From DQG towards DQG+T1+T2, one inequality at a time: SeCl, (11e, 7o)

The bond length is set to 2.14 Å. H is the Coulomb Hamiltonian of 11 electrons in the 7 natural orbitals of a ²B₁ CASSCF/cc-pVTZ solution, with 20 inner orbitals (10 a₁, 1 a₂, 4 b₁, 5 b₂) kept full. This finite model is defined by its integrals in double precision, and its lower bounds say nothing about the continuum.

Orbitals (C2v labels; main atomic weights):
1 (a₁): mainly s (σ); Cl 3s 87%, Se 4s 11%
2 (b₂): π*; Se 4p 75%, Cl 3p 25%
3 (a₁): σ on Se; Se 4s 83%, Cl 3s 9%
4 (b₁): Cl 3pπ
5 (a₁): σ; Cl 3p 61%, Se 4p 36%
6 (b₁): Se 4pπ
7 (a₁): σ*; Se 4p 55%, Cl 3p 32%

The determinant Φ with occupations |2222210⟩ and unpaired spins up lies at −2859.3921 hartree. E is H's lowest doublet eigenvalue, in millihartree (mEh) from there, and −E will be called the correlation energy. Starting from the DQG lower bound, how much does each short violated inequality of type T1 or T2 buy?

Energy bounds are rounded outwards (lower ones down, upper ones up). The gaps and percentages that follow come from the printed numbers, and are rounded up where marked ≤.

⟨H⟩ is linear in the one- and two-electron density matrices (the moments), so its minimum under conditions that every state obeys is a lower bound, here certified in interval arithmetic. The minimizing moments are called the optimum. With annihilators a, occupations n = a†a and their total N, ⟨B†B⟩ ≥ 0 for any linear combination B of monomials aa (D), a†a† (Q) or a†a (G). For aaa (T1) or a†aa (T2), the three-electron terms cancel in ⟨B†B + BB†⟩ ≥ 0. With S_z = S = 1/2, the sum rules are ⟨X(N↑ − 6)⟩ = ⟨X(N↓ − 5)⟩ = ⟨XS₊⟩ = 0 for X = 1 or a†a.

Full CI (36 ²B₁ functions) gives a state Ψ with the leading weights |2222210⟩ 0.973, |2222012⟩ 0.015, |2221121⟩ 0.0076, |2202212⟩ 0.0012, |2222111⟩ 0.00094, |2022212⟩ 0.00061 and occupations 1.999, 1.999, 1.997, 1.991, 1.961, 1.008, 0.045. Ψ proves E ≤ −24.7064 and is numerically exact, so a lower bound's gap to that is its own slack. DQG gives E ≥ −25.016, a gap of 1.3% of the correlation energy, and DQG+T1+T2 gives E ≥ −24.7065 (≤ 0.00041%, in 3.3 s). Each step below finds a few monomials that expose a violation in the last optimum, imposes the condition on all their combinations (a small block of its matrix), and minimizes again. Progress is given as a share of the way from DQG to DQG+T1+T2. Moments are uncertified, and those of the DQG optimum include the occupations 1.999, 1.998, 1.997, 1.990, 1.960, 1.010, 0.045.

Step 1. The optimum violates T2 on orbitals 5 [σ], 6 [Se 4pπ] and 7 [σ*]. For B = a†₆↑a₇↓a₅↓ (braces are anticommutators), {B†, B} = n₅↓(1−n₆↑)n₇↓ + (1−n₅↓)n₆↑(1−n₇↓) = n₆↑ − n₅↓n₆↑ + n₅↓n₇↓ − n₆↑n₇↓ has the mean 0.0001 in Ψ, but −0.0002 in that optimum. Then E ≥ −25.003, up by 0.013, and 4.2% of the way.

Step 2. The optimum violates T2 on orbitals 3 [σ on Se], 5 [σ], 6 [Se 4pπ] and 7 [σ*]. Take B₁ = a†₇↑a₅↓a₃↓, B₂ = a†₃↑a₇↓a₅↓ and B₃ = a†₆↑a₆↓a₃↓, with {B₂†, B₃} = 0.
rounded mean of | Ψ | after step 1
{B₁†, B₁} = n₃↓n₅↓(1−n₇↑) + (1−n₃↓)(1−n₅↓)n₇↑ = n₇↑ + n₃↓n₅↓ − n₃↓n₇↑ − n₅↓n₇↑ | 0.97326 | 0.97290
{B₂†, B₂} = (1−n₃↑)n₅↓n₇↓ + n₃↑(1−n₅↓)(1−n₇↓) | 0.00191 | 0.00179
{B₃†, B₃} = n₃↓(1−n₆↑)n₆↓ + (1−n₃↓)n₆↑(1−n₆↓) | 0.00188 | 0.00133
{B₁†, B₂} = [n₅↓ + (1−n₅↓)]a†₃↑a†₃↓a₇↓a₇↑ = a†₃↑a†₃↓a₇↓a₇↑ | −0.03382 | −0.03590
{B₁†, B₃} = −[n₃↓ + (1−n₃↓)]a†₅↓a†₆↑a₇↑a₆↓ = −a†₅↓a†₆↑a₇↑a₆↓ | 0.02464 | 0.02474
For B = B₁ + 14B₂ − 12B₃, the last column gives ⟨B†B + BB†⟩ = 0.97290 + 196×0.00179 + 144×0.00133 − 28×0.03590 − 24×0.02474 = −0.08370, against 0.08002 in Ψ. Then E ≥ −24.974, up by 0.029, and 14% of the way.

Step 3. The optimum violates T2 on orbitals 4 [Cl 3pπ], 5 [σ], 6 [Se 4pπ] and 7 [σ*]. Take B₁ = a†₇↑a₅↓a₄↓ and B₂ = a†₅↑a₆↓a₅↓.
rounded mean of | Ψ | after step 2
{B₁†, B₁} = n₄↓n₅↓(1−n₇↑) + (1−n₄↓)(1−n₅↓)n₇↑ = n₇↑ + n₄↓n₅↓ − n₄↓n₇↑ − n₅↓n₇↑ | 0.9738 | 0.9733
{B₂†, B₂} = (1−n₅↑)n₅↓n₆↓ + n₅↑(1−n₅↓)(1−n₆↓) | 0.0044 | 0.0042
{B₁†, B₂} = [n₅↓ + (1−n₅↓)]a†₄↓a†₅↑a₇↑a₆↓ = a†₄↓a†₅↑a₇↑a₆↓ | −0.0649 | −0.0662
In the last column the cross term's size exceeds the Cauchy–Schwarz limit √(0.9733×0.0042) = 0.0639. For B = B₁ + 13B₂, ⟨B†B + BB†⟩ = 0.9733 + 169×0.0042 − 26×0.0662 = −0.0381, against 0.0300 in Ψ. Then E ≥ −24.968, up by 0.006, and 16% of the way.

Step 4. The optimum violates T2 on orbitals 5 [σ], 6 [Se 4pπ] and 7 [σ*]. Take B₁ = a†₅↑a₇↓a₆↓ and B₂ = a†₇↑a₆↓a₅↓.
rounded mean of | Ψ | after step 3
{B₁†, B₁} = (1−n₅↑)n₆↓n₇↓ + n₅↑(1−n₆↓)(1−n₇↓) = n₅↑ − n₅↑n₆↓ − n₅↑n₇↓ + n₆↓n₇↓ | 0.97385 | 0.97347
{B₂†, B₂} = n₅↓n₆↓(1−n₇↑) + (1−n₅↓)(1−n₆↓)n₇↑ | 0.01486 | 0.01474
{B₁†, B₂} = [n₆↓ + (1−n₆↓)]a†₇↑a†₇↓a₅↓a₅↑ = a†₇↑a†₇↓a₅↓a₅↑ | −0.12004 | −0.12069
In the last column the cross term's size exceeds the Cauchy–Schwarz limit √(0.97347×0.01474) = 0.11979. For B = B₁ + 8B₂, ⟨B†B + BB†⟩ = 0.97347 + 64×0.01474 − 16×0.12069 = −0.01421, against 0.00425 in Ψ. Then E ≥ −24.966, up by 0.002, and 16% of the way.

Step 5. The optimum violates T2 on orbitals 2 [π*] and 5 [σ]. For B = a†₂↑a₅↓a₂↓, {B†, B} = (1−n₂↑)n₂↓n₅↓ + n₂↑(1−n₂↓)(1−n₅↓) = n₂↑ − n₂↑n₂↓ − n₂↑n₅↓ + n₂↓n₅↓ has the rounded mean 0.00000 in Ψ, but −0.00014 in that optimum. Then E ≥ −24.962, up by 0.004, and 17% of the way.

Step 6. The optimum violates T2 on orbitals 2 [π*] and 6 [Se 4pπ]. For B = a†₂↑a₆↓a₂↓, {B†, B} = (1−n₂↑)n₂↓n₆↓ + n₂↑(1−n₂↓)(1−n₆↓) = n₂↑ − n₂↑n₂↓ − n₂↑n₆↓ + n₂↓n₆↓ has the rounded mean 0.00000 in Ψ, but −0.00013 in that optimum. Then E ≥ −24.961, up by 0.001, and 18% of the way.

Step 7. The optimum violates T2 on orbitals 4 [Cl 3pπ], 5 [σ] and 6 [Se 4pπ]. Take B₁ = a†₅↑a₆↓a₅↓ and B₂ = a†₄↑a₆↓a₄↓.
rounded mean of | Ψ | after step 6
{B₁†, B₁} = (1−n₅↑)n₅↓n₆↓ + n₅↑(1−n₅↓)(1−n₆↓) = n₅↑ − n₅↑n₅↓ − n₅↑n₆↓ + n₅↓n₆↓ | 0.00442 | 0.00452
{B₂†, B₂} = (1−n₄↑)n₄↓n₆↓ + n₄↑(1−n₄↓)(1−n₆↓) | 0.00011 | 0.00003
{B₁†, B₂} = [n₆↓ + (1−n₆↓)]a†₄↑a†₅↓a₅↑a₄↓ = a†₄↑a†₅↓a₅↑a₄↓ | −0.00059 | −0.00085
In the last column the cross term's size exceeds the Cauchy–Schwarz limit √(0.00452×0.00003) = 0.00037. For B = B₁ + 4B₂, ⟨B†B + BB†⟩ = 0.00452 + 16×0.00003 − 8×0.00085 = −0.00180, against 0.00146 in Ψ. Then E ≥ −24.955, up by 0.006, and 20% of the way.

Step 8. The optimum violates T2 on orbitals 4 [Cl 3pπ], 5 [σ], 6 [Se 4pπ] and 7 [σ*]. Take B₁ = a†₅↑a₇↓a₄↓, B₂ = a†₅↑a₆↓a₅↓ and B₃ = a†₅↑a₅↓a₄↓.
rounded mean of | Ψ | after step 7
{B₁†, B₁} = n₄↓(1−n₅↑)n₇↓ + (1−n₄↓)n₅↑(1−n₇↓) = n₅↑ − n₄↓n₅↑ + n₄↓n₇↓ − n₅↑n₇↓ | 0.01484 | 0.01501
{B₂†, B₂} = (1−n₅↑)n₅↓n₆↓ + n₅↑(1−n₅↓)(1−n₆↓) | 0.00442 | 0.00453
{B₃†, B₃} = n₄↓(1−n₅↑)n₅↓ + (1−n₄↓)n₅↑(1−n₅↓) | 0.00342 | 0.00375
{B₁†, B₂} = [(1−n₅↑) + n₅↑]a†₄↓a†₇↓a₆↓a₅↓ = a†₄↓a†₇↓a₆↓a₅↓ | −0.00794 | −0.00820
{B₁†, B₃} = [n₄↓(1−n₅↑) − (1−n₄↓)n₅↑]a†₇↓a₅↓ = (n₄↓ − n₅↑)a†₇↓a₅↓ | −0.00156 | −0.00089
{B₂†, B₃} = −[(1−n₅↑)n₅↓ − n₅↑(1−n₅↓)]a†₆↓a₄↓ = (n₅↑ − n₅↓)a†₆↓a₄↓ | 0.00153 | 0.00168
For B = 2B₁ + 4B₂ − B₃, the last column gives ⟨B†B + BB†⟩ = 4×0.01501 + 16×0.00453 + 0.00375 − 16×0.00820 + 4×0.00089 − 8×0.00168 = −0.00481, against 0.00046 in Ψ. Then E ≥ −24.949, up by 0.006, and 22% of the way.

Some later steps, taken in the same way:
step | type | the block's lowest eigenvalue | E ≥ | of the way | gap over −E
10 | T2 | −0.00019 | −24.938 | 25% | 0.94%
15 | T2 | −0.00039 | −24.899 | 38% | 0.78%
20 | T2 | −0.00012 | −24.873 | 46% | 0.67%
30 | T2 | −0.000085 | −24.830 | 60% | 0.50%
40 | T2 | −0.000013 | −24.803 | 69% | 0.39%

At step 10, withdrawing the block of step 1, 2, 3, 4, 5, 6, 7 or 8 would cost under 0.001, 0.037, under 0.001, under 0.001, 0.007, 0.005, 0.009 or 0.011 mEh. After step 40, the whole matrices still have an eigenvalue of −0.00026 in T1 and −0.00051 in T2.